Two-sided bounds on the three lowest D levels of charges −2, −3, +6 with masses 4, 1, ∞

Particles 1, 2 and 3 have charges −2, −3, +6 and masses 4, 1, ∞, and move in continuous space. With ħ = 1,
H = p₁²/8 + p₂²/2 − 12/r₁ − 18/r₂ + 6/r₁₂,
where r₁ and r₂ are measured from particle 3.
The D sector has L = 2 and even parity. Its continuum starts at E∞ = −288, the 1s energy of the pair (1, 3). Enclose its lowest levels E₁ ≤ E₂ ≤ E₃, relative to the binding energies Bₖ = E∞ − Eₖ.

Bounds and the final ranges are rounded outwards (lower ends down, upper ends up). Gaps, shortfalls and percentages in the text come from the printed numbers, unless stated otherwise.

Dropping the repulsion. Removing the positive term 6/r₁₂ lowers every level and leaves the hydrogenic energies −288/n₁² − 162/n₂², of which those with both particles above 1s lie in the continuum. So E₁ ≥ −306.000 (1s3d), E₂ ≥ −298.125 (1s4d), E₃ ≥ −294.480 (1s5d) and E₄ ≥ −292.500 (1s6d). Particle 1's orbital is named first. The radial functions begin 1s ∝ exp(−48r₁), 3d ∝ r₂² exp(−6r₂), 4d ∝ r₂²(1 − 1.5r₂) exp(−4.5r₂), 5d ∝ r₂²(1 − 2.4r₂ + 1.23r₂²) exp(−3.6r₂) and 6d ∝ r₂²(1 − 3r₂ + (18/7)r₂² − (9/14)r₂³) exp(−3r₂).

Bazley's projection. Part of the repulsion can be put back: summed over the lowest j of these states, Cauchy–Schwarz gives 1/r₁₂ ≥ Σ |m⟩(D⁻¹)ₘₙ⟨n| with Dₘₙ = ⟨m|r₁₂|n⟩. For 1s3d, 1s4d, 1s5d and 1s6d,
D ≈ [0.584, −0.188, −0.0736, −0.0432; −0.188, 1.17, −0.343, −0.135; −0.0736, −0.343, 1.92, −0.528; −0.0432, −0.135, −0.528, 2.83],
6D⁻¹ ≈ [11.1, 2.11, 0.923, 0.442; 2.11, 5.91, 1.29, 0.554; 0.923, 1.29, 3.60, 0.746; 0.442, 0.554, 0.746, 2.29],
whose diagonal keeps 93%, 88%, 83% and 76% of their mean repulsions 12.0, 6.75, 4.32 and 3.00. Adding such a matrix, unrounded, to the j energies and diagonalizing gives the bounds below, for some of the j tried. States left out keep their energies, and are named in brackets where they set a bound.
j | up to | E₁ ≥ | E₂ ≥ | E₃ ≥ | E₄ ≥
1 | 1s3d | −298.125 (1s4d) | −295.730 | −294.480 (1s5d) | −292.500 (1s6d)
2 | 1s4d | −296.072 | −294.480 (1s5d) | −292.500 (1s6d) | −291.803
3 | 1s5d | −296.069 | −292.540 | −292.500 (1s6d) | −291.307 (1s7d)
4 | 1s6d | −296.066 | −292.540 | −291.307 (1s7d) | −290.900
5 | 1s7d | −296.064 | −292.539 | −290.903 | −290.532 (1s8d)
6 | 1s8d | −296.062 | −292.539 | −290.903 | −290.014
15 | 1s17d | −296.059 | −292.537 | −290.902 | −290.014

Temple and Lehmann. Take the bound on E₄ as ρ = −290.014. No level lies between E₃ and ρ, so (H − E₃)(H + 290.014) ≥ 0. Any ψ with ⟨H⟩ < −290.014 and variance σ² then gives E₃ ≥ ⟨H⟩ − σ²/(−290.014 − ⟨H⟩). Temple's bound uses the third Rayleigh–Ritz function, and Lehmann's the function that maximizes the right-hand side, among
ψ = [w₂²P(Ω) + w₁w₂P(Ω − 2) + w₁²P(Ω − 4)] exp(−48r₁ − 2.4r₂) + [w₂²P(Ω − 1) + w₁w₂P(Ω − 2)] exp(−37r₁ − 37r₂),
where wⱼ = xⱼ + iyⱼ, and each P(n) is any polynomial of degree n in r₁, r₂, r₁₂ (absent for n < 0). For φ = w₂² exp(−48r₁ − 2.4r₂), with θᵢ the angle at particle i,
Hφ/φ ≈ −290.88 − 10.8/r₂ + 6/r₁₂,
[H, r₁₂]φ/φ ≈ −3.25/r₁₂ + 12 cos θ₁ + 2.4 cos θ₂ + 2w₁/(w₂r₁₂),
so a factor 1 + 4.8r₁₂ cancels φ's pole at r₁₂ = 0. The table gives the Ritz upper bound, that function's variance, the two lower bounds, and the gap from Lehmann to Ritz.
Ω | terms | Ritz | σ² | Temple | Lehmann | gap/B₃ | seconds
1 | 5 | −5.8 | 27700 | – | – | – | 0.01
2 | 16 | −290.880 | 0.04764 | −290.936 | −290.928 | 0.017 | 0.03
3 | 38 | −290.880 | 0.0400 | −290.927 | −290.911 | 0.011 | 0.09
4 | 76 | −290.880 | 0.0249 | −290.909 | −290.896 | 0.0056 | 0.2
5 | 135 | −290.8801 | 0.0121 | −290.895 | −290.8862 | 0.0021 | 0.7
6 | 220 | −290.88015 | 0.00465 | −290.8856 | −290.8825 | 8.2e-4 | 2
Up to Ω = 1 the Ritz value exceeds −290.014, so no lower bound is given. Interval arithmetic certifies −290.8825 ≤ E₃ ≤ −290.88015, and the upper bound gives the scale B₃ ≈ 2.880.

A certificate of 10 terms:
ψ = (1 − 1.57r₂ + 0.021r₁₂ + 0.501r₂² − 0.0253r₂r₁₂ + 0.017r₂³ + 0.00677r₂²r₁₂) w₂² exp(−48r₁ − 2.4r₂) + (−149r₂² + 163r₂r₁₂ − 38.9r₁r₁₂) w₂² exp(−37r₁ − 37r₂)
has ⟨H⟩ ≈ −290.8793 and σ² ≈ 0.0314. Subtracting 0.0314/0.8653 gives E₃ ≥ −290.916, which is 0.012 B₃ short of the upper bound. Refitting without each term in turn, with unrounded coefficients, multiplies the shortfall by 8.8, 5.4, 1.2, 2.2, 1.2, 1.0, 1.2, 1.2, 1.2, 1.0. With so few terms the bound is still weaker than Bazley's −290.902.

Where the slack in E₃ is. By quadrature, each range of the larger distance holds these shares of the Ritz function's probability and variance:
max(r₁, r₂) | probability at Ω = 4 | σ² at Ω = 2 | σ² at Ω = 4
below 0.01 | < 0.1% | < 0.1% | < 0.1%
0.01 to 0.2 | < 0.1% | 34.3% | 49.7%
0.2 to 3 | 47.7% | 64.8% | 44.8%
3 to 7 | 52.3% | 0.9% | 5.5%
above 7 | < 0.1% | < 0.1% | < 0.1%

Level 2. The lower bound on E₃, rounded down, now serves as ρ = −290.89, with
ψ = [w₂²P(Ω) + w₁w₂P(Ω − 2) + w₁²P(Ω − 4)] exp(−48r₁ − 3.9r₂) + [w₂²P(Ω − 1) + w₁w₂P(Ω − 2)] exp(−37r₁ − 37r₂). Its first term has Hφ/φ ≈ −295.605 − 6.3/r₂ + 6/r₁₂.
Ω | terms | Ritz | σ² | Temple | Lehmann | gap/B₂ | seconds
1 | 5 | −291.64 | 7.60 | −302 | −296.1 | 0.99 | 0.01
2 | 16 | −292.41 | 1.57 | −293.5 | −292.66 | 0.056 | 0.04
3 | 38 | −292.492 | 0.382 | −292.74 | −292.519 | 0.0060 | 0.07
4 | 76 | −292.4997 | 0.0457 | −292.529 | −292.5039 | 9.3e-4 | 0.2
5 | 135 | −292.500269 | 0.00602 | −292.5041 | −292.50105 | 1.7e-4 | 0.5
6 | 220 | −292.500296 | 5.83e-4 | −292.50066 | −292.50046 | 3.6e-5 | 2
At Ω = 2, by the unrounded values, Lehmann gives up about 0.037 in ⟨H⟩ to cut σ² from 1.57 to 0.417. So −292.50046 ≤ E₂ ≤ −292.500296, and the upper bound gives the scale B₂ ≈ 4.500.

A certificate of 9 terms:
ψ = (1 − 0.4r₂ + 0.16r₁₂ + 0.00026r₁r₁₂ − 0.13r₁₂² − 0.7r₂³ + 0.029r₁₂³) w₂² exp(−48r₁ − 3.9r₂) + (−120r₂² + 100r₂r₁₂) w₂² exp(−37r₁ − 37r₂)
has ⟨H⟩ ≈ −292.4778 and σ² ≈ 0.0887. Subtracting 0.0887/1.5878 gives E₂ ≥ −292.534, which is 0.0075 B₂ short of the upper bound. Refitted without each term in turn, the shortfall grows by factors of 31, 2.9, 1.7, 1.0, 1.4, 120, 1.2, 1.2, 1.3.

Uncertified moments of three trial functions for E₂, where a cusp is the mean logarithmic slope of ψ at contact:
function | Ritz, Ω = 2 | Lehmann, Ω = 2 | Ritz, Ω = 6
⟨r₁⟩ | 0.03125 | 0.03125 | 0.03125
⟨r₂⟩ | 1.554 | 1.480 | 1.750
⟨r₁₂⟩ | 1.554 | 1.481 | 1.750
⟨1/r₁₂⟩ | 0.8382 | 0.9137 | 0.7500
cusp in r₁ (Kato's value: −48) | −48.00 | −48.00 | −48.00

Level 1. The lower bound on E₂, rounded down, now serves as ρ = −292.51, with
ψ = [w₂²P(Ω) + w₁w₂P(Ω − 2) + w₁²P(Ω − 4)] exp(−48r₁ − 5.2r₂) + [w₂²P(Ω − 1) + w₁w₂P(Ω − 2)] exp(−37r₁ − 37r₂). Its first term has Hφ/φ ≈ −301.52 − 2.4/r₂ + 6/r₁₂.
Ω | terms | Ritz | σ² | Temple | Lehmann | gap/B₁ | seconds
0 | 1 | −295.2 | 8.33 | −298.3 | −298.3 | 0.39 | 0.01
1 | 5 | −295.943 | 1.26 | −296.32 | −296.09 | 0.018 | 0.01
2 | 16 | −295.9969 | 0.247 | −296.068 | −296.014 | 0.0021 | 0.05
3 | 38 | −296.00045 | 0.0302 | −296.0092 | −296.0038 | 4.2e-4 | 0.1
4 | 76 | −296.00062 | 0.00504 | −296.0021 | −296.00123 | 7.6e-5 | 0.3
5 | 135 | −296.000633 | 6.90e-4 | −296.00084 | −296.00074 | 1.3e-5 | 1
6 | 220 | −296.000634 | 1.66e-4 | −296.000682 | −296.000663 | 3.6e-6 | 3
At Ω = 2, by the unrounded values, Lehmann gives up about 0.0075 in ⟨H⟩ to cut σ² from 0.247 to 0.0849. So −296.000663 ≤ E₁ ≤ −296.000634, and the upper bound gives the scale B₁ ≈ 8.001.

A certificate of 8 terms:
ψ = (1 + 0.66r₂ + 0.42r₁₂ + 1.4r₂² − 1.6r₁r₂ + 1.6r₁r₁₂ − 0.43r₁₂² + 0.14r₁₂³) w₂² exp(−48r₁ − 5.2r₂)
has ⟨H⟩ ≈ −295.9937 and σ² ≈ 0.0661. Subtracting 0.0661/3.4837 gives E₁ ≥ −296.013, which is 0.0015 B₁ short of the upper bound. Refitted without each term in turn, the shortfall grows by factors of 70, 2.3, 2.2, 6.3, 1.7, 1.7, 1.7, 1.4.

Lehmann's bound on E₁ at Ω = 4, with other proved values of ρ, each rounded down, and its shortfall from the upper bound −296.000634:
level that ρ bounds, and how | ρ | E₁ ≥ | shortfall/B₁
E₂, Bazley, j = 1 | −295.73 | −296.0086 | 0.0010
E₂, Bazley, j = 15 | −292.54 | −296.00123 | 7.4e-5
E₂, as above | −292.51 | −296.00123 | 7.4e-5
Lehmann's method can also skip a level. Bazley gives E₃ ≥ −290.91, and if (H − E)(H + 290.91) is negative on a two-dimensional space, then two levels lie in between, so E₁ > E. At Ω = 4 that gives E₁ ≥ −296.00104, and cuts the shortfall from 7.4e-5 to 5.1e-5 B₁.
Taking E∞ for ρ, as if no level lay between, would return −292.4, which exceeds the upper bound and is false.

Bazley's slack. At j = 15, with an eigenvector of about 0.881 1s3d − 0.471 1s4d − 0.042 1s5d − 0.023 1s6d + …, the bound E₁ ≥ −296.059 falls short of the best upper bound by 0.0073 B₁. By the unrounded bounds, adding the single state 2p2p recovers 2.5% of the shortfall, 2s3d 0.025%, 2p3p 1.8%, 3p2p 0.33% and 3s3d 0.0032%. Adding 3d2s recovers under 0.001%. These gains needn't add, and these states together recover 4.0%.

What follows. Far out, particle 2 feels −12/r, so B = 72/ν² defines an effective quantum number ν. The last 3 columns show how far each lower bound falls short of the best upper one, divided by that level's scale.
k | Bₖ | ν | no repulsion | Bazley | Lehmann
1 | 8.000634 to 8.000663 | 2.99987 to 2.99989 | 1.2 | 0.0073 | 3.6e-6
2 | 4.500296 to 4.500460 | 3.99979 to 3.99987 | 1.2 | 0.0082 | 3.6e-5
3 | 2.88015 to 2.88250 | 4.997 to 5.000 | 1.2 | 0.0076 | 8.2e-4